H at the tip of a cone, m = 2: a lower bound from the local energy, built term by term

An electron moves at distance r from a nucleus of charge 1 fixed at the origin. A hard wall confines it to z ≥ 0.2r. E is the lowest level with angular momentum 2 about the z axis. In atomic units
  H = −∇²/2 + V, with V = −1/r.
A large variational calculation gives E ≈ −0.0253427 (computed), and the continuum for this symmetry starts at 0. The task is to prove a lower bound without a basis set.

The configurations are |z| ≤ r with z ≥ 0.2r. The lowest state is unique and has no nodes beyond those that its symmetry forces, so it is χ times a function of r and z, where χ = (x + iy)². As ∇²χ = 0, ∇²(χf) = χΔf, where Δf = ∇²f + 2∇χ·∇f/χ. Then
  |∇r|² = 1, |∇z|² = 1, ∇r·∇z = z/r, Δr = 6/r, Δz = 0.

The local energy of φ = χ exp(−S) is
  W = Hφ/φ = V + ΔS/2 − |∇S|²/2.
For any state ψ of this form, integration by parts gives ⟨ψ|H − W|ψ⟩ = ∫|∇ψ − ψ∇φ/φ|²/2 ≥ 0, so E ≥ inf W (Barta's inequality). Here S must be finite inside the region. It may have cusps, but no kink across a surface, which would add a delta function to W. W is concave in the coefficients of S, so optimizing them is a convex problem with one constraint for each configuration, and only a few constraints are active. Adding a multiple of f to S changes W at the rate Δf/2 − ∇S·∇f. It can raise the best bound by at most its coefficient times the sum of these rates, weighted by the active constraints' Lagrange multipliers. Limits are for ε → 0⁺. Where W diverges, the constraint is that its leading coefficient is not negative, and the rates are those of that coefficient. The rates use the printed coefficients. Multipliers and optimized values are only computed. The multipliers add up to 1, apart from those where W diverges, and negligible ones are left out. “Proved” means that W ≥ the bound, with its denominators cleared, was verified rigorously for all configurations by Bernstein subdivision. Proved bounds are rounded down, and the gaps and their percentages come from the bounds and E as printed.

Start with S = αr + β ln(r) + γ ln(z − 0.2r), for which
  W = 5β/(2r²) + (3α − 1)/r − 3γ/(5r(z − 0.2r)) − (25γ² + 26γ)/(50(z − 0.2r)²) + γz/(5r(z − 0.2r)²) − (β/r + α − 0.2γ/(z − 0.2r))²/2 − γz(β/r + α − 0.2γ/(z − 0.2r))/(r(z − 0.2r)).
With γ = −1, β = −0.2 and α = 0.237, E ≥ −0.0283 is proved, which leaves a gap of 0.0030 to the computed E.
At the optimum, the active constraints are:
  (1) r = 14.4, z = 14.4 (along +z): multiplier 0.67
  (2) r = 33, z = 33 (along +z): multiplier 0.33
  (3) r = 50, z = 10 + ε (at the wall, at 78° to +z): ε²W → −0.48γ² − 0.48γ, multiplier 0.028
  (4) r = ε, z = ε (at the origin, along +z): ε²W → −β²/2 − βγ − γ²/2 + 5β/2 − 5γ/4, multiplier 0.000087
Constraint (1) lies on z = r, where
  W = 5(2β − γ)/(4r²) + (3α − 1)/r − (β/r + γ/r + α)²/2.

Each new term comes from a scan of simple ones, with constants sized from the variational wave function. Every candidate in turn is added, with all the coefficients roughly optimized, and one is picked by how much of the gap it closes, with a penalty for a long Δf. The other candidates shown are sampled afterwards, favouring those that gain, but leaving out any that beat it or nearly tie. Pairs of the candidates shown are tried too, though some may be skipped. A pair is kept only if it looks clearly better than those tried that include the term picked and have no tiny coefficient. The search also tries dropping a term that it added earlier, or changing any constant in it. These tries are reported only when they are adopted.

Round 1. About 55 candidates are tried for a term δf, including these:
  f = ln(100 + z²), Δf = 2/(100 + z²) − 4z²/(100 + z²)².
  f = z³/r², Δf = 6z/r² − 18z³/r⁴.
  f = ln(r + z), Δf = 4/(r(r + z)).
  f = 1/(30 + r + z), Δf = −6/(r(30 + r + z)²) + 4/(30 + r + z)³ + 4z/(r(30 + r + z)³).
  f = ln(2r + z), Δf = 12/(r(2r + z)) − 5/(2r + z)² − 4z/(r(2r + z)²).
  f = r²/(50 + r), Δf = 14/(50 + r) − 10r/(50 + r)² + 2r²/(50 + r)³.
  f = z³/(10 + r)³, Δf = 6z/(10 + r)³ − 36z³/(r(10 + r)⁴) + 12z³/(10 + r)⁵.
With all the coefficients optimized again:
  f | rates at (1), (2), (3), (4) | weighted sum | best δ | bound
  ln(100 + z²) | −0.016, −0.012, 0, 0 | −0.015 | −0.19 | −0.02642
  z³/r² | −0.57, −0.38, 0, 0 | −0.51 | −0.0087 | −0.02669
  ln(r + z) | −0.0058, −0.0052, 0, 2.2 | −0.0054 | −0.63 | −0.02545
  1/(30 + r + z) | 0.000048, 0.000038, 0, 0 | 0.000045 | 74 | −0.02568
  ln(2r + z) | −0.0034, −0.0047, 0, 2.7 | −0.0036 | −1.0 | −0.02554
  r²/(50 + r) | 0.0311, −0.0655, 0, 0 | −0.00078 | no gain (meaning under about 1% of what is left to gain)
  z³/(10 + r)³ | −0.0082, −0.0049, 0, 0 | −0.0071 | −0.62 | −0.02674
Keep ln(r + z), so that S = αr + β ln(r) + γ ln(z − 0.2r) + δ ln(r + z).
With δ = −0.63, γ = −1, β = 0.198 and α = 0.2256, E ≥ −0.025451 is proved, which leaves a gap of 0.00011.
At the optimum, the active constraints are:
  (1) r = 20.4, z = 11.9 (at 54° to +z): multiplier 0.986
  (2) r = 4.7, z = 2.8 (at 53° to +z): multiplier 0.01
  (3) r = 1/ε, z = 1/ε (far away, along +z): W → −α²/2, multiplier 0.004
  (4) r = 50, z = 10 + ε (at the wall, at 78° to +z): ε²W → −0.48γ² − 0.48γ, multiplier 0.01

Round 2. About 55 candidates are tried for a term ηf, including these:
  f = z/r, Δf = −6z/r³.
  f = z³/r³, Δf = 6z/r³ − 24z³/r⁵.
  f = z/(2000 + r²), Δf = 8r²z/(2000 + r²)³ − 18z/(2000 + r²)².
  f = r², Δf = 14. It makes ε²W → −2η² at r = 1/ε, z = 1/ε, so η = 0.
  f = ln(2000 + r²), Δf = 14/(2000 + r²) − 4r²/(2000 + r²)².
  f = z²/(10 + r), Δf = 2/(10 + r) − 10z²/(r(10 + r)²) + 2z²/(10 + r)³.
  f = 1/(10 + r − z), Δf = −6/(r(10 + r − z)²) + 4/(10 + r − z)³ − 4z/(r(10 + r − z)³).
With all the coefficients optimized again:
  f | rates at (1), (2), (3), (4) | weighted sum | best η | bound
  z/r | 0.00056, 0.0044, 0, 0 | 0.00060 | 0.13 | −0.025373
  z³/r³ | 0.0033, 0.057, 0, 0 | 0.0038 | 0.013 | −0.025403
  z/(2000 + r²) | −0.0000013, 0.00021, 0, 0 | 0.00000082 | no gain
  ln(2000 + r²) | 0.00013, 0.0038, 0, 0 | 0.00017 | no gain
  z²/(10 + r) | 0.029, 0.20, −0.23, 0 | 0.030 | 0.00023 | −0.025447
  1/(10 + r − z) | 0.00018, −0.0014, 0, 0 | 0.00016 | 0.077 | −0.025442
Keep z/r, so that S = αr + β ln(r) + γ ln(z − 0.2r) + δ ln(r + z) + ηz/r.
With η = 0.134, δ = −0.857, γ = −1, β = 0.418 and α = 0.22526, E ≥ −0.025374 is proved, which leaves a gap of 0.000031.
At the optimum, the active constraints are:
  (1) r = 20.5, z = 10.7 (at 59° to +z): multiplier 0.77
  (2) r = 23, z = 23 (along +z): multiplier 0.14
  (3) r = 11.6, z = 6 (at 59° to +z): multiplier 0.05
  (4) r = 14, z = 14 (along +z): multiplier 0.04
  (5) r = 50, z = 10 + ε (at the wall, at 78° to +z): ε²W → −0.48γ² − 0.48γ, multiplier 0.0075
  (6) r = ε, z = ε (at the origin, along +z): ε²W → −β²/2 − βγ − βδ − γ²/2 − γδ − δ²/2 + 5β/2 − 5γ/4 + δ − 3η, multiplier 0.00024

Round 3. About 50 candidates are tried for a term ζf, including these:
  f = 1/(3 + r − z), Δf = −6/(r(3 + r − z)²) + 4/(3 + r − z)³ − 4z/(r(3 + r − z)³).
  f = ln(200 + z²), Δf = 2/(200 + z²) − 4z²/(200 + z²)².
  f = z/(10 + r), Δf = 2z/(10 + r)³ − 8z/(r(10 + r)²).
  f = z³/r³.
  f = z⁴/r⁴, Δf = 12z²/r⁴ − 36z⁴/r⁶.
With all the coefficients optimized again:
  f | rates at (1), (2), (3), (4), (5), (6) | weighted sum | best ζ | bound
  1/(3 + r − z) | 0.00078, −0.014, 0.0017, −0.024, 0, 0 | −0.0022 | −0.0068 | −0.025369
  ln(200 + z²) | 0.0039, −0.011, 0.012, −0.0086, 0, 0 | 0.0017 | no gain
  z/(10 + r) | 0.0014, −0.0045, 0.0055, −0.0081, 0, 0 | 0.00040 | no gain
  z³/r³ | 0.0047, −0.017, 0.015, −0.046, 0, −9 | −0.0020 | −0.017 | −0.025347
  z⁴/r⁴ | 0.0042, −0.023, 0.013, −0.061, 0, −12 | −0.0047 | −0.0085 | −0.025349
Keep z³/r³, so that S = αr + β ln(r) + γ ln(z − 0.2r) + δ ln(r + z) + ηz/r + ζz³/r³.
With ζ = −0.017, η = 0.286, δ = −1.0749, γ = −1, β = 0.63353 and α = 0.225156, E ≥ −0.0253477 is proved, which leaves a gap of 0.0000050.

In all, S = 0.225156r + 0.63353 ln(r) − ln(z − 0.2r) − 1.0749 ln(r + z) + 0.286z/r − 0.017z³/r³
gives E ≥ −0.0253477. The gap is 0.17% of the first one, and 0.020% of the binding energy. Optimized, all the terms give −0.0253475, and leaving out one that was added earlier would give:
  without ln(r + z): −0.025505
  without z/r: −0.025403